²¹O in the p1/2–s1/2–d5/2 shell model with a surface delta force, spin 5/2

²¹O is modelled as two protons and seven neutrons outside an inert ¹²C core, in the finite basis of the orbits 0p1/2, 1s1/2 and 0d5/2 at ε = 0, 3.1 and 3.9 MeV. They interact only through the surface delta force −4πA δ(Ω₁₂), with all radial integrals set to 1 and A = 1.2 MeV. Bound E, the lowest of the 164 levels with spin I = 5/2 and either parity.

Bounds are rounded outwards (lower ones down, upper ones up). Gaps come from the printed numbers, and each set of other percentages is rounded to sum to 100%, counting any unlisted rest.

Diagonal elements of the interaction V, in MeV:
p1/2–p1/2, J = 0, 1: −1.20, −1.20
p1/2–s1/2, J = 0, 1: −2.40, −1.60 (T = 0) and 0, −0.80 (T = 1)
p1/2–d5/2, J = 2, 3: −2.40, −1.37 (T = 0) and 0, −1.03 (T = 1)
s1/2–s1/2, J = 0, 1: −1.20, −1.20
s1/2–d5/2, J = 2, 3: −0.96, −2.40 (T = 0) and −1.44, 0 (T = 1)
d5/2–d5/2, J = 0…5: −3.60, −1.95, −0.82, −1.10, −0.34, −1.71
Between J = 0 pairs in p1/2, s1/2, d5/2, V ≈ [−1.20, −1.20, −2.08; −1.20, −1.20, −2.08; −2.08, −2.08, −3.60].

Average over all determinants of protons (p1/2)², neutrons (p1/2)² (s1/2)² (d5/2)³. Pair counts times means of the unrounded V, isospin 0 then 1, are 3·(−1.200) + 3·(−1.200) for p1/2–p1/2, 2·(−1.800) + 6·(−0.600) for p1/2–s1/2, 3·(−1.800) + 9·(−0.600) for p1/2–d5/2, 1·(−1.200) for s1/2–s1/2, 6·(−0.600) for s1/2–d5/2 and 3·(−0.720) for d5/2–d5/2. With Σε = 17.9, this centroid, taken without regard to spin, is −14.26.

H is the sum over 36 pairs of V + (ε₁ + ε₂)/8, whose lowest eigenvalues, with their (J, T), are at least −5.286 (0⁺, 1), −2.825 (1⁺, 0), −2.565 (3⁺, 0) and −2.013 (0⁻, 0). So E ≥ 36·(−5.286) ≥ −190.30. By Sasaki's bound one pair state holds at most (9 − 1)/2 = 4 pairs, so filling the multiplets gives E ≥ 12·(−5.286) + 12·(−2.825) + 12·(−2.565) ≥ −128.12.

Minimizing ⟨H⟩ over two-body density matrices that obey necessary conditions gives a lower bound. Coupled to good angular momentum, the matrix has 30 entries, with ⟨I²⟩ = 35/4 (which fixes the spin only on average) and ⟨T²⟩ ≥ 35/4. D, Q and G require ⟨O†O⟩ ≥ 0 for O = aa, a†a† and a†a, and T1 and T2 require ⟨O†O + OO†⟩ ≥ 0 for a†a†a† and a†a†a, in blocks labelled by the rank, parity and isospin of O. Where a row's optimum clearly violates a block not yet imposed, one is named. The last row gives up isospin averaging, to fix exactly Z = 2 valence protons.
conditions | blocks, largest size | E ≥ | gap | violated eigenvalue | time
D | 16, 3 | −130.05 | 2322% | G(1⁺, 0): −6.0 | 20 ms
DQ | 32, 3 | −117.08 | 2051% | G(0⁻, 0): −3.5 | 30 ms
DG | 36, 3 | −30.01 | 229% | Q(1⁺, 0): −0.0057 | 40 ms
DQG | 52, 3 | −30.01 | 229% | T2(1/2⁻, 1/2): −0.29 | 50 ms
+T1 | 75, 8 | −26.81 | 163% | T2(3/2⁺, 1/2): −0.16 | 0.1 s
+T2 | 102, 24 | −23.12 | 85% | – | 0.3 s
+sharp Z | 110, 48 | −20.71 | 35% | – | 1 s
From above, diagonalization in the better parity sector (269 states, 40 ms) gives −19.04. So −20.71 ≤ E ≤ −19.04 MeV, with the lower bound from the +sharp Z row, whose own certificate isn't printed. Gaps to that upper bound are shares of 4.78 MeV, the trial state's gain below the centroid.

In the trial state, the DQG certificate's squares make up its gap of 10.97 MeV (G 74%, D 26%, Q under 1%). Of its 20 G blocks, these matter most. Listed, from unrounded values, are the lowest eigenvalue at the DQ optimum, the MeV lost if the block is dropped, its squares' value in the trial state, and the main transitions in its leading square.
block | eigenvalue | loss | value | transitions
(3⁺, 0) | −1.73 | 6.7 | 1.27 | 44% d5/2→s1/2, 30% s1/2→d5/2, 26% d5/2→d5/2
(1⁺, 0) | −3.50 | 4.8 | 0.35 | 61% d5/2→d5/2, 35% p1/2→p1/2
(2⁻, 0) | −1.73 | 2.9 | 0.24 | 91% d5/2→p1/2, 9% p1/2→d5/2
(3⁻, 0) | −1.73 | 1.8 | 0.62 | 63% d5/2→p1/2, 37% p1/2→d5/2
(1⁻, 0) | −3.50 | 1.5 | 0.33 | 53% s1/2→p1/2, 47% p1/2→s1/2
(0⁻, 0) | −3.50 | 0.60 | 0.24 | 99% s1/2→p1/2
(1⁺, 1) | −0.90 | 0.50 | 1.40 | 44% s1/2→s1/2, 43% d5/2→d5/2, 13% p1/2→p1/2
(3⁺, 1) | −0.27 | 0.32 | 1.97 | 51% d5/2→d5/2, 28% d5/2→s1/2, 21% s1/2→d5/2

The orbits' occupations (uncertified), and the number of pairs in the fullest J = 0 isotriplet:
optimum | p1/2 | s1/2 | d5/2 | pairs
DQ | 2.00 | 2.00 | 5.00 | 23.20
DQG | 2.06 | 1.93 | 5.01 | 2.44
+T1 | 2.71 | 1.70 | 4.59 | 2.62
+T2 | 3.03 | 1.92 | 4.05 | 2.42
diagonalization | 3.18 | 1.84 | 3.99 | 2.54

The lowest level of each of these spins, with the same H, has these two lower bounds and upper bound:
I | DQG | +T2, proton number fixed exactly | E ≤
1/2 | −30.59 | −22.04 | −18.74
3/2 | −30.42 | −21.57 | −18.12
5/2 | −30.01 | −20.71 | −19.04
7/2 | −29.37 | −19.45 | −16.17
9/2 | −28.47 | −17.74 | −15.53
11/2 | −27.24 | −15.58 | −13.62
13/2 | −25.68 | −12.90 | −10.67
These figures can't order I = 1/2, 3/2 or 7/2 against I = 5/2. Above the I = 5/2 level, I = 9/2 lies at 1.30 to 5.18, I = 11/2 lies at 3.46 to 7.09 and I = 13/2 lies at 6.14 to 10.04 MeV.